Ground-state bootstrap of coupled anharmonic modes

On the whole of ℝ², with ħ = 1, H = ½(p_x² + p_y²) + V and
  V = 2x² + 0.25x⁴ + 0.1y⁴ + xy + 0.25y³.
Bound the ground energy E₀ on both sides.

Bounds, including derived ones, are rounded outwards (lower ones down, upper ones up). Widths, growth factors and percentages come from the printed numbers, and keep two significant digits.

The partial derivatives of V are
  V_x = x³ + 4x + y
  V_y = 0.4y³ + 0.75y² + x
Stationarity, ⟨[H, O]⟩ = 0, gives
  O = xp_x: ⟨p_x²⟩ = ⟨x⁴⟩ + 4⟨x²⟩ + ⟨xy⟩
  O = yp_y: ⟨p_y²⟩ = 0.4⟨y⁴⟩ + 0.75⟨y³⟩ + ⟨xy⟩
  O = p_x: ⟨x³⟩ + 4⟨x⟩ + ⟨y⟩ = 0
  O = p_y: 0.4⟨y³⟩ + 0.75⟨y²⟩ + ⟨x⟩ = 0
So E₀ = ⟨ε⟩, with ε = 0.75x⁴ + 0.3y⁴ + 0.625y³ + 4x² + 2xy.

Every state has ⟨O†O⟩ ≥ 0, and the ground state also has ⟨O†[H, O]⟩ ≥ 0, as O cannot lower its energy. For O = ∂_x + W, with a polynomial W, these are ⟨P⟩ ≥ 0 and ⟨N⟩ ≥ 0, where
  P = xV_x + W² − W_x, N = ½V_xx − 2WV_x + 0.5|∇W|², and likewise in the other variables.

From below:
  O = ∂_x − 0.1 + 2x + 0.52y + 0.1x² + 0.06y²: P₁ = 1.01x⁴ + 0.012x²y² + 0.0036y⁴ + 0.4x³ + 0.104x²y + 0.24xy² + 0.0624y³ + 7.98x² + 3.08xy + 0.2584y² − 0.6x − 0.104y − 1.99
  O = ∂_y + 0.6 + 0.45x − 0.15y − 0.1x² − 0.31y²: P₂ = 0.01x⁴ + 0.062x²y² + 0.4961y⁴ − 0.09x³ + 0.03x²y − 0.279xy² + 0.843y³ + 0.0825x² + 0.865xy − 0.3495y² + 0.54x + 0.44y + 0.51
  ε − 0.5P₁ − 0.5P₂ = 0.24x⁴ − 0.037x²y² + 0.05015y⁴ − 0.155x³ − 0.067x²y + 0.0195xy² + 0.1723y³ − 0.03125x² + 0.0275xy + 0.04555y² + 0.03x − 0.168y + 0.74
This equals 0.644 + vᵀGv, where the positive pivots of G's Gaussian elimination show that it is a sum of squares:
  v = (y², x², y, x, 1), G = [0.05015, −0.0185, 0.08615, 0.00975, −0.053; −0.0185, 0.24, −0.0335, −0.0775, −0.046; 0.08615, −0.0335, 0.15155, 0.01375, −0.084; 0.00975, −0.0775, 0.01375, 0.06075, 0.015; −0.053, −0.046, −0.084, 0.015, 0.096], pivots ≈ 0.050, 0.23, 0.0035, 0.032, 0.0056
Hence E₀ ≥ 0.644.

From above:
  O = ∂_x + 2.2x + 0.16y: N₃ = −4.4x⁴ − 0.32x³y − 16.1x² − 5.68xy − 0.32y² + 4.4328
  O = ∂_y + 0.16x + 1.1y: N₄ = −0.128xy³ − 0.88y⁴ − 0.24xy² − 1.65y³ − 0.32x² − 2.2xy + 0.6y² + 0.75y + 0.6178
  −ε − 0.24N₃ − 0.41N₄ − 0.13V_x + 0.39V_y = 0.306x⁴ + 0.0768x³y + 0.05248xy³ + 0.0608y⁴ − 0.13x³ + 0.0984xy² + 0.2075y³ − 0.0048x² + 0.2652xy + 0.1233y² − 0.13x − 0.4375y − 1.31717
This equals −1.54 + vᵀGv:
  v = (y², xy, x², y, x, 1), G = [0.0608, 0.02624, −0.032, 0.10375, 0.046, −0.08; 0.02624, 0.064, 0.0384, 0.0032, −0.011, −0.009; −0.032, 0.0384, 0.306, 0.011, −0.065, −0.072; 0.10375, 0.0032, 0.011, 0.2833, 0.1416, −0.21875; 0.046, −0.011, −0.065, 0.1416, 0.1392, −0.065; −0.08, −0.009, −0.072, −0.21875, −0.065, 0.22283], pivots ≈ 0.061, 0.053, 0.24, 0.025, 0.012, 0.022
Hence E₀ ≤ 1.54.

Give weight 1 to x and y and weight 2 to each momentum. Both conditions, for all O up to a total weight, and stationarity, for products of two such O, form a semidefinite program in the moments. Its least and greatest ⟨H⟩ bound E₀, and its duals are checked exactly. The width between the bounds is relative to the zero-point energy, E₀ − min V ≈ 1.73.

constraints | free moments | lower | upper | width | seconds
⟨V⟩ with position moments only | 14 | −0.9073 | none | — | 0.009
weight 2, without ⟨O†[H, O]⟩ ≥ 0 | 11 | 0.68 | none | — | 0.02
weight 2 (8 operators) | 17 | 0.68 | 1.25 | 0.33 | 0.02
weight 3 (16 operators) | 35 | 0.8160 | 0.869 | 0.031 | 0.07
weight 4 (30 operators) | 52 | 0.82520 | 0.8276 | 0.0014 | 0.4
weight 5 (50 operators) | 85 | 0.82533557 | 0.8253380 | 1.4×10⁻⁶ | 2
weight 6 (80 operators) | 115 | 0.82533598 | 0.82533600 | 1.2×10⁻⁸ | 12

Trial states give E₀ ≤ 0.864 (Hartree product) and E₀ ≤ 0.82533600 (44 oscillator states a variable). The bootstrap's upper bound passes the first at weight 4.

With constraints left out at weight 4, each bound's distance from the opposite end of the best interval, [0.82533598, 0.82533600], grows by the factor in brackets:

restriction | lower | upper
momenta appear in no product | 0.811 (×110) | 1.23 (×180)
no O above weight 2 mixes variables | 0.82498 (×2.6) | 0.8310 (×2.5)
⟨O†O⟩ only without momenta | 0.57 (×1900) | 0.95 (×55)
⟨O†[H, O]⟩ ≥ 0 only to weight 3, stationarity kept | 0.8202 (×38) | 0.863 (×17)
⟨O†O⟩ only to weight 3 | 0.8231 (×16) | 0.858 (×14)

The same constraints bound other means. The further columns are uncertified.

mean of | certified at weight 4 | a loose optimum at weight 2, without ⟨O†[H, O]⟩ ≥ 0 | Hartree product state
x | [0.3359, 0.3380] | 0.17 | 0.35
y | [−1.6236, −1.6141] | −0.84 | −1.69
x² | [0.35239, 0.35326] | 0.34 | 0.35
y² | [3.205, 3.226] | 2.49 | 3.35
xy | [−0.6363, −0.6320] | −0.50 | −0.60
x⁴ | [0.3320, 0.3333] | 0.15 | 0.32
p_x² | [1.10954, 1.10998] | 1.03 | 1.12

The covariance of x and y is in [−0.095, −0.083], so they are anticorrelated. The variance of x is at least 0.238, so the dipole sum rule makes its polarizability at least 4 × 0.238² ≥ 0.226. A Gaussian with variances 0.22 and 0.41, centred at (0.36, −1.7), gives E₀ ≤ 0.8892, above the best upper bound by 3.7% of the zero-point energy.